Order of two Bloch levels at k = (1, 0, 0) in a base-centred orthorhombic lattice with space group Cccm

A particle in the infinite continuum has H = −∇² + V, with

V = 1.5 C₁ − 0.6 C₂
C₁ = cos x cos y
C₂ = sin 3x sin y cos z

The coordinates are the phases bᵢ·r of the conventional cell's reciprocal basis, so ∇² = ∂x² + 1.5∂y² + 2∂z², with energies in units of ħ²b₁²/2m. Reciprocal vectors G = (h, j, l) have integer entries with h + j even, and |G|² = h² + 1.5j² + 2l².

At Bloch vector k = (1, 0, 0), sector A is even under (x, y, z) → (−x, y, z + π), (−x, −y, −z) and (x, y, −z). Sector B is even under (x, −y, z + π) and (x, y, −z), and odd under (−x, y, z + π). Bound their lowest levels, E_A and E_B, and Δ = E_B − E_A.

Bounds and percentage ranges are rounded outwards (lower limits down, upper ones up). Percentages and bounds on Δ come from the printed numbers.

Term by term V ≥ −(1.5×1 + 0.6×1) = −2.1, and subdividing the cell proves V ≥ v = −1.51.

Sector A has symmetrized waves of kinetic energy 1, 1.5, 5.5, …, of which seven are needed.

function | kinetic energy t | mean square
f₁ = cos x | 1 | 1/2
f₂ = cos y | 1.5 | 1/2
f₃ = cos 2x cos y | 5.5 | 1/4
f₄ = cos x cos 2y | 7 | 1/4
f₅ = sin 2x sin y cos z | 7.5 | 1/8
f₆ = sin 3x sin 2y cos z | 17 | 1/8
f₇ = sin 4x sin y cos z | 19.5 | 1/8

C₁f₁ = (1/2) f₂ + (1/2) f₃
C₂f₁ = (1/2) f₅ + (1/2) f₇
Vf₁ = 0.75 f₂ + 0.75 f₃ − 0.3 f₅ − 0.3 f₇
C₁f₂ = (1/2) f₁ + (1/2) f₄
C₂f₂ = (1/2) f₆
Vf₂ = 0.75 f₁ + 0.75 f₄ − 0.3 f₆

So f₁ has energy θ = 1, and squared couplings (after normalization) w₂ = 0.75² = 0.5625, w₃ = 0.75²/2 = 0.28125, w₅ = 0.3²/4 = 0.0225 and w₇ = 0.3²/4 = 0.0225. Orthogonal to f₁ and f₂, H ≥ t + v ≥ 5.5 − 1.51 = 3.99. So E = 0.38 is a lower bound if the Schur complement of H − E on f₁ and f₂ is nonnegative. Each other function lowers that by at most the product of its couplings over t + v − E, which leaves 1/2 × [[a, b], [b, c]], with
a = 0.62 − 0.28125/3.61 − 0.0225/5.61 − 0.0225/17.61 ≥ 0.536
c = 1.12 − 0.28125/5.11 − 0.0225/15.11 ≥ 1.063
b = 0.75
As a > 0 and ac ≥ b², E_A ≥ 0.38. From above, f₁ + u f₂ has energy (1 + 1.5 u + 1.5 u²)/(1 + u²), and u = −0.72 gives E_A ≤ 0.46.

Sector B starts at t = 1, 3.5, 5.5, …, of which nine are needed.

function | t | mean square
g₁ = sin x | 1 | 1/2
g₂ = sin 2x cos y | 5.5 | 1/4
g₃ = sin x cos 2y | 7 | 1/4
g₄ = cos 2x sin y cos z | 7.5 | 1/8
g₅ = sin 3x | 9 | 1/2
g₆ = cos x sin 2y cos z | 9 | 1/8
g₇ = sin 3x cos 2y | 15 | 1/4
g₈ = cos 4x sin y cos z | 19.5 | 1/8
g₉ = cos 5x sin 2y cos z | 33 | 1/8

C₁g₁ = (1/2) g₂
C₂g₁ = (1/2) g₄ − (1/2) g₈
Vg₁ = 0.75 g₂ − 0.3 g₄ + 0.3 g₈
C₁g₂ = (1/4) g₁ + (1/4) g₃ + (1/4) g₅ + (1/4) g₇
C₂g₂ = (1/4) g₆ − (1/4) g₉
Vg₂ = 0.375 g₁ + 0.375 g₃ + 0.375 g₅ − 0.15 g₆ + 0.375 g₇ + 0.15 g₉

Here θ = 1, and w₂ = 0.75²/2 = 0.28125, w₄ = 0.3²/4 = 0.0225 and w₈ = 0.3²/4 = 0.0225. Keeping g₁ and g₂, with E = 0.9314 below 3.5 − 1.51:
a = 0.0686 − 0.0225/5.0586 − 0.0225/17.0586 ≥ 0.06283
c = 2.2843 − 0.0703125/4.5586 − 0.14625/6.5586 − 0.0703125/12.5586 − 0.005625/30.5586 ≥ 2.24079
b = 0.375
As a > 0 and ac ≥ b², E_B ≥ 0.9314. From above, g₁ + u g₂ has energy (1 + 0.75 u + 2.75 u²)/(1 + 0.5 u²), and u = −0.16 gives E_B ≤ 0.9384.

So far 0.4714 ≤ Δ ≤ 0.5584, which already puts A lower. Now let P project on a sector's n functions of least kinetic energy, listed above or not. Ritz's upper bound ignores the rest. Schur's lower bound keeps the couplings to them, but lowers V to −1.51 among them. Aronszajn's lowers W = V + 1.51 ≥ 0 to WP(PWP)⁻¹PW, and also bounds the second level, which Temple's inequality needs.

sector | n | Ritz (upper) | Schur | Aronszajn | Temple | (upper − best lower)/splitting | time
A | 1 | 1.00 | −0.43 | −0.14 | −1.43 | 215% | 4 ms
A | 3 | 0.423 | 0.395 | 0.398 | 0.324 | 4.7% | 4 ms
A | 8 | 0.4032 | 0.4016 | 0.4016 | 0.3875 | 0.30% | 4 ms
A | 19 | 0.4017150 | 0.4017079 | 0.4017079 | 0.4015793 | 0.0013% | 5 ms
B | 1 | 1.000 | 0.903 | 0.908 | 0.670 | 17% | 4 ms
B | 3 | 0.9384 | 0.9314 | 0.9316 | 0.9173 | 1.3% | 4 ms
B | 8 | 0.9342 | 0.9327 | 0.9327 | 0.9244 | 0.28% | 4 ms
B | 19 | 0.9328317 | 0.9328227 | 0.9328227 | 0.9327242 | 0.0017% | 5 ms

Hence 0.5311077 ≤ Δ ≤ 0.5311238, and A is lower. Among all the levels at this k (uncertified), E_A is band 1 and E_B is band 2.

First-order perturbation theory gives Δ = 0, missing the splitting. Second order gives 1 − 0.5625/0.5 − 0.28125/4.5 − 0.0225/6.5 − 0.0225/18.5 ≈ −0.192177755 for A, which is provably too low, by about 112% of |Δ|. For B it gives 1 − 0.28125/4.5 − 0.0225/6.5 − 0.0225/18.5 ≈ 0.932822245, which is provably too low, by 0.000085% to 0.0018% of |Δ|.

Against E_A ≈ 0.401708 (from a more precise calculation), at n = 8 the Ritz value, 0.403123, is 0.001415 too high and the Schur bound, 0.401606, is 0.000102 too low. The omitted part of the state has mean kinetic energy 18 and mean potential −0.4 (uncertified), where the bound assumes −1.51. Giving every omitted function the least of their kinetic energies, 9.5, makes the Schur bound 0.399895, which multiplies its error by 18. Using the floor −2.1 instead makes the Schur bound 0.401547, which multiplies its error by 1.6.